Bottom of the lowest band, from local energies, in a rhombohedral lattice with space group R32

A particle in the infinite continuum has H = −∇² + V, where

V = −0.6 C₁ − 0.4 C₂
C₁ = cos(x + z) + cos(y − z) + cos(x − y − z)
C₂ = sin(2x − y) − sin(x − 2y) − sin(x + y)

The coordinates are the phases bᵢ·r of the conventional cell's reciprocal basis, so ∇² = ∂x² + ∂x∂y + ∂y² + 0.25∂z², with energies in units of ħ²b₁²/2m. Reciprocal vectors G = (h, j, l) have integer entries with j + l − h divisible by 3, and |G|² = h² + hj + j² + 0.25l². Bound the least energy E₀, which is measured from V's mean.

Bounds are rounded outwards (lower ones down, upper ones up). Percentages come from the printed numbers.

Term by term V ≥ −(0.6×3 + 0.4×3) = −3, and subdividing the cell proves V ≥ v = −1.81. To improve on E₀ ≥ −1.81, write H = (∇ + ∇S)†·(∇ + ∇S) + ε, with S real and periodic. Here ε = V + ∇²S − |∇S|² is the local energy of exp(−S). The first term is nonnegative and annihilates exp(−S), so min ε ≤ E₀ ≤ max ε (Barta).

Build S from C₁ and C₂. Each symmetrized wave C below has −∇²C = tC, so its coefficient in ∇Cᵢ·∇Cⱼ is that in CᵢCⱼ times (tᵢ + tⱼ − t)/2.

wave | t | size at most
C₁ | 1.25 | 3
C₂ | 3 | 3
C₃ = cos(x − 2z) + cos(y + 2z) + cos(x − y + 2z) | 2 | 3
C₄ = cos(2x − y) + cos(x − 2y) + cos(x + y) | 3 | 3
C₅ = cos(2x + 2z) + cos(2y − 2z) + cos(2x − 2y − 2z) | 5 | 3
C₆ = sin(3x − 2y − z) + sin(3x − y + z) − sin(2x − 3y − z) − sin(2x + y + z) − sin(x − 3y + z) − sin(x + 2y − z) | 7.25 | 6
C₇ = cos 3x + cos 3y + cos(3x − 3y) | 9 | 3
C₈ = cos(4x − 2y) + cos(2x − 4y) + cos(2x + 2y) | 12 | 3

C₁² = 3/2 + C₃ + C₄ + (1/2) C₅, so |∇C₁|² = 15/8 + (1/4) C₃ − (1/4) C₄ − (5/8) C₅
C₁C₂ = (1/2) C₆, so ∇C₁·∇C₂ = −(3/4) C₆
C₂² = 3/2 − C₄ + C₇ − (1/2) C₈, so |∇C₂|² = 9/2 − (3/2) C₄ − (3/2) C₇ + (3/2) C₈

For S = s₁C₁ + s₂C₂, ε has mean −1.875 s₁² − 4.5 s₂², and its terms include C₁ times −0.6 − 1.25 s₁ and C₂ times −0.4 − 3 s₂.

The coefficients −0.48 and −2/15 would make ∇²S cancel V. Tuned for a term-by-term estimate, S = −0.25 C₁ − 0.13 C₂ gives
ε = −0.1932375 − 0.2875 C₁ − 0.01 C₂ − 0.015625 C₃ + 0.040975 C₄ + 0.0390625 C₅ + 0.04875 C₆ + 0.02535 C₇ − 0.02535 C₈.
The waves add up to at most 1.6241 in size, so E₀ ≥ −1.818, which is no better than v.

Tuned for the true minimum, S = −0.32 C₁ − 0.087 C₂ gives
ε = −0.2260605 − 0.2 C₁ − 0.139 C₂ − 0.0256 C₃ + 0.0369535 C₄ + 0.064 C₅ + 0.04176 C₆ + 0.0113535 C₇ − 0.0113535 C₈.
At (0, 3π/2, 0), ε ≈ −0.641, and subdivision proves −0.688 ≤ ε ≤ 0.61 everywhere.

Since min ε is concave in S, it can be maximized numerically, and then proved by subdivision. The listed waves join S in order of their terms' sizes in the last ε above. The shortfall is measured from the upper end of −0.4484 ≤ E₀ ≤ −0.4483, which Ritz's method and a Schur complement give in 583 fully symmetric functions (the ground state is positive, so it has that symmetry).

waves in S | rounded coefficients of C₁, C₂ | E₀ ≥ | relative shortfall | time
C₁ and C₂ | −0.32, −0.086 | −0.687 | 53% | 0.2 s
+ C₅, C₆ | −0.39, −0.11 | −0.571 | 27% | 1.2 s
+ C₃, C₄, C₇, C₈ | −0.39, −0.11 | −0.520 | 16% | 3.4 s
+ 8 more from the previous row's ε | −0.39, −0.12 | −0.489 | 9.1% | 0.9 s
+ 16 more from the previous row's ε | −0.42, −0.12 | −0.469 | 4.6% | 1.6 s

Add one wave to C₁ and C₂ and optimize again. C₃ with a rounded coefficient of −0.027 gives E₀ ≥ −0.637 (removing 21% of the shortfall), C₄ with 0.016 gives −0.664 (9.6%), C₅ with 0.011 gives −0.646 (17%) and C₇ with 0.0022 gives −0.678 (3.8%). C₆ and C₈ each remove little or nothing.

Second-order perturbation theory gives −0.6²×(3/2)/1.25 − 0.4²×(3/2)/3 ≈ −0.5120, which is provably too low, by about 14% of |E₀|.